An electron in an orthorhombic nanocrystal with 18 facets

In nm, the crystal is cut out by y ≤ 3, x + z ≤ 5, y + z ≤ 5 and x + y + z ≤ 7, with their images under all sign changes. Bound the lowest eigenvalue λ of the continuum −∇² with hard walls, and the confinement energy 38.1λ/m meV for an effective mass of m = 0.067 electron masses.

Bounds are rounded outwards (lower ones down, upper ones up). Gaps, percentages and energies in meV come from the printed bounds.

facet | copies | corners | area | distance from (0, 0, 0) | copies×area/distance
y = 3 | 2 | (−2, 3, −2), (−4, 3, 0), (−2, 3, 2), (2, 3, 2), (4, 3, 0), (2, 3, −2) | 24 | 3 | 16
x + z = 5 | 4 | (5, −2, 0), (5, 2, 0), (2, 2, 3), (0, 0, 5), (2, −2, 3) | 16√2 | 5√2/2 | 128/5
y + z = 5 | 4 | (−2, 3, 2), (−2, 2, 3), (0, 0, 5), (2, 2, 3), (2, 3, 2) | 8√2 | 5√2/2 | 64/5
x + y + z = 7 | 8 | (5, 2, 0), (4, 3, 0), (2, 3, 2), (2, 2, 3) | 5√3/2 | 7√3/3 | 60/7

The volume is 48 + 320/3 + 160/3 + 140/3 = 764/3, and a ball of that volume has a lower level (Faber–Krahn), so λ ≥ 0.6383. A trial state that is constant on scaled copies of the surface gives λ ≤ π²Σ(area/distance)/(3×volume) ≈ π²×62.971/(3×254.67), at most 0.8135.

The section at height z or −z has the area S = 58 − 12z for 0 ≤ z ≤ 2, 82 − 28z + 2z² for 2 ≤ z ≤ 3 and 100 − 40z + 4z² for 3 ≤ z ≤ 5. By Faber–Krahn in the plane it costs at least V = (2.4048255…)²π/S, so the lowest level of −f″ + Vf is a lower bound. With each slab's least V, integrate −f″ + Vf = 0.574f downwards from f(5) = 0:

down to z | largest S | V ≥ | −f′/f
4.75 | 0.2500 | 72.6 | 8.73
4.5 | 1.000 | 18.1 | 4.57
4.25 | 2.250 | 8.07 | 3.11
4 | 4.000 | 4.54 | 2.34
3.75 | 6.250 | 2.90 | 1.86
3.5 | 9.000 | 2.01 | 1.52
3.25 | 12.25 | 1.48 | 1.27
3 | 16.00 | 1.13 | 1.07
2.75 | 20.13 | 0.902 | 0.910
2.5 | 24.50 | 0.741 | 0.776
2.25 | 29.13 | 0.623 | 0.660
2 | 34.00 | 0.534 | 0.558
1.75 | 37.00 | 0.491 | 0.471
1.5 | 40.00 | 0.454 | 0.395
1.25 | 43.00 | 0.422 | 0.324
1 | 46.00 | 0.394 | 0.258
0.75 | 49.00 | 0.370 | 0.194
0.5 | 52.00 | 0.349 | 0.131
0.25 | 55.00 | 0.330 | 0.068
0 | 58.00 | 0.313 | 0.0023

With no node and f still growing at the middle, λ ≥ 0.574. Among states even under x → −x, y → −y and z → −z, Liu's Crouzeix–Raviart bound (10467 faces) puts the first two levels above 0.666 and 1.73. Given the second, Lehmann–Goerisch turns each Ritz upper bound into a lower one, here with polynomials on 76 tetrahedra:

degree | functions | lower | upper | gap/upper | time
2 | 100 | 0.695 | 0.709 | 2.0% | 30 ms
3 | 337 | 0.70015 | 0.70072 | 0.081% | 60 ms
4 | 800 | 0.70035 | 0.70047 | 0.017% | 0.2 s
6 | 2708 | 0.700403 | 0.700420 | 0.0024% | 0.8 s

With 0.700403 ≤ λ ≤ 0.700420, the energy is 398.288 to 398.299 meV, of which Faber–Krahn proves 91% and the slices 82%. The lowest level that is odd under x → −x lies in [1.27784, 1.27811], by the same method, so it is 328.35 to 328.52 meV higher. The lowest level that is odd under y → −y lies in [1.57070, 1.57129], by the same method, so it is 494.89 to 495.24 meV higher. The lowest level that is odd under z → −z lies in [1.39578, 1.39614], by the same method, so it is 395.42 to 395.64 meV higher.